Glauber dynamics of the Ising ferromagnet in a field on the dice lattice

Every site of the dice lattice (each hub site has 6 neighbours; each rim site has 3 neighbours) has a spin + or −. A configuration's weight has a factor 3/2 per bond with equal spins and 5 per +. At rate 1 each site is redrawn given the rest. Bound the generator's least nonzero decay rate Δ, for all large periodic systems whose sides are multiples of 6 cells.

All bounds and ranges are rounded outwards (lower limits down, upper ones up). The percentage width comes from the printed bounds.

Dobrushin's bound. A one-site difference between two coupled copies heals at rate 1. It spreads to a neighbour no faster than its influence, the total variation by which it changes that neighbour's law. So Δ ≥ 1 − Σ influence. Throughout, outside neighbours are treated as independent, even if shared or adjacent, which only adds cases. A site's law, as one neighbour (the partner) changes, with one row for each value of its odds:
other neighbours | odds +:− without the partner | P(+) if the partner is +, − | influence (decimals rounded up)
hub site:
+++++ | 1215:32 | 3645/3709, 405/421 | 0.0208
++++− | 135:8 | 405/421, 45/49 | 900/20629
+++−− | 15:2 | 45/49, 5/6 | 25/294
++−−− | 10:3 | 5/6, 20/29 | 25/174
+−−−− | 40:27 | 20/29, 80/161 | 900/4669
−−−−− | 160:243 | 80/161, 320/1049 | 0.1919
rim site:
++ | 45:4 | 135/143, 15/17 | 150/2431
+− | 5:1 | 15/17, 10/13 | 25/221
−− | 20:9 | 10/13, 40/67 | 150/871
With the largest influences rounded up, weighting hub and rim sites 4:3 multiplies each term by the neighbour's weight over the site's, and 1 − max((9/2)·150/871, 4·0.1928) gives Δ ≥ 196/871.

Pairs. Minus the generator is a sum H of projectors hₓ = 1 − (conditional average over site x), which commute unless adjacent, so H² ≥ H + Σ{h,h′} over bonds. Also {h,h′} ≥ −c(th + h′/t) for any t > 0, with c the two sites' maximal correlation given the rest. The largest distinct values:
their odds without each other | joint weights | c²
10:3, 5:1 | [[150,20], [30,9]] | 750²/(170·39·180·29) = 0.016253
10:3, 20:9 | [[200,60], [40,27]] | 3000²/(260·67·240·87) = 0.024744
40:27, 5:1 | [[600,80], [270,81]] | 27000²/(680·351·870·161) = 0.021806
40:27, 20:9 | [[800,240], [360,243]] | 108000²/(1040·603·1160·483) = 0.033196
160:243, 5:1 | [[2400,320], [2430,729]] | 972000²/(2720·3159·4830·1049) = 0.021702
160:243, 20:9 | [[3200,960], [3240,2187]] | 0.033038
So c ≤ 0.1822. Then weighting hub and rim sites 7:5 multiplies each term by the neighbour's weight over the site's, and 1 − max((30/7)·0.1822, (21/5)·0.1822) gives Δ ≥ 0.219.

The coefficient of h may depend on the other sites, which h leaves alone. An exact check shows {h,h′} + ah + a′h′ ≥ 0 with these a, listed by the site's odds without its partner, for partner +, −:
hub site: 1215:32 → 0.07, −0.06; 135:8 → 0.09, −0.06; 15:2 → 0.13, −0.07; 10:3 → 0.2, −0.07; 40:27 → 0.34, −0.04; 160:243 → 0.61, 0.07
rim site: 45:4 → 0.13, −0.01; 5:1 → 0.2, 0; 20:9 → 0.38, 0.13
Over its bonds, a site's a add up, for example, to 6·0.07 = 0.42 amid ++++++ (hub); −0.06 + 5·0.09 = 0.39 amid +++++− (hub); −2·0.06 + 4·0.13 = 0.4 amid ++++−− (hub); −3·0.07 + 3·0.2 = 0.39 amid +++−−− (hub); −4·0.07 + 2·0.34 = 0.4 amid ++−−−− (hub); 3·0.13 = 0.39 amid +++ (rim); −0.01 + 2·0.2 = 0.39 amid ++− (rim); 2·0 + 0.38 = 0.38 amid +−− (rim). The largest possible sum is 0.42, so Δ ≥ 0.58.

Clusters. A semidefinite program shares the products in H² among the bonds and the connected sets of k sites, so that each set's Σb{h,h′} + Σah is ≥ 0 for every boundary. Then Δ ≥ 1 − Σa, summed over the sets that contain a site.
k | shapes | boundary cases | Δ ≥ (each a constant) | Δ ≥ (each a depends on the neighbours) | unknowns in the latter | seconds
2 | 1 | 18 | 0.226 | 0.637 | 18 | 0.02
3 | 2 | 90 | 0.289 | 0.708 | 61 | 0.1
4 | 4 | 339 | 0.351 | 0.763 | 136 | 3
Without the positive products of non-neighbours, k = 4 gives 0.686.

Upper bound. Δ ≤ ⟨H²⟩/⟨H⟩ for any test function. Take Σεₓuₓ, with u = 1, −1 on +, − and ε of one sign, of size 2:1 on hub and rim sites. With dₓ = hₓuₓ, the ratio is 1 + 2Σ_bonds Re(ε*ε′)⟨dd′⟩/Σ_sites |ε|²⟨d²⟩. Each average lies between its extremes over all boundary conditions of a surrounding patch:
patch | ⟨d²⟩ hub | ⟨d²⟩ rim | ⟨dd′⟩ | Δ ≤
9 sites (0.02 s) | 0.099 to 0.206 | 0.224 to 0.334 | −0.0215 to −0.0063 | 0.899
14 sites (0.05 s) | 0.1 to 0.13 | 0.226 to 0.264 | −0.0114 to −0.0064 | 0.854
20 sites (0.7 s) | 0.1 to 0.109 | 0.227 to 0.235 | −0.00789 to −0.00651 | 0.828
Per cell, the last is 1 + (−24·0.00651)/(4·0.109 + 2·0.235). So 0.763 ≤ Δ ≤ 0.828, a width of 7.9% of the upper bound.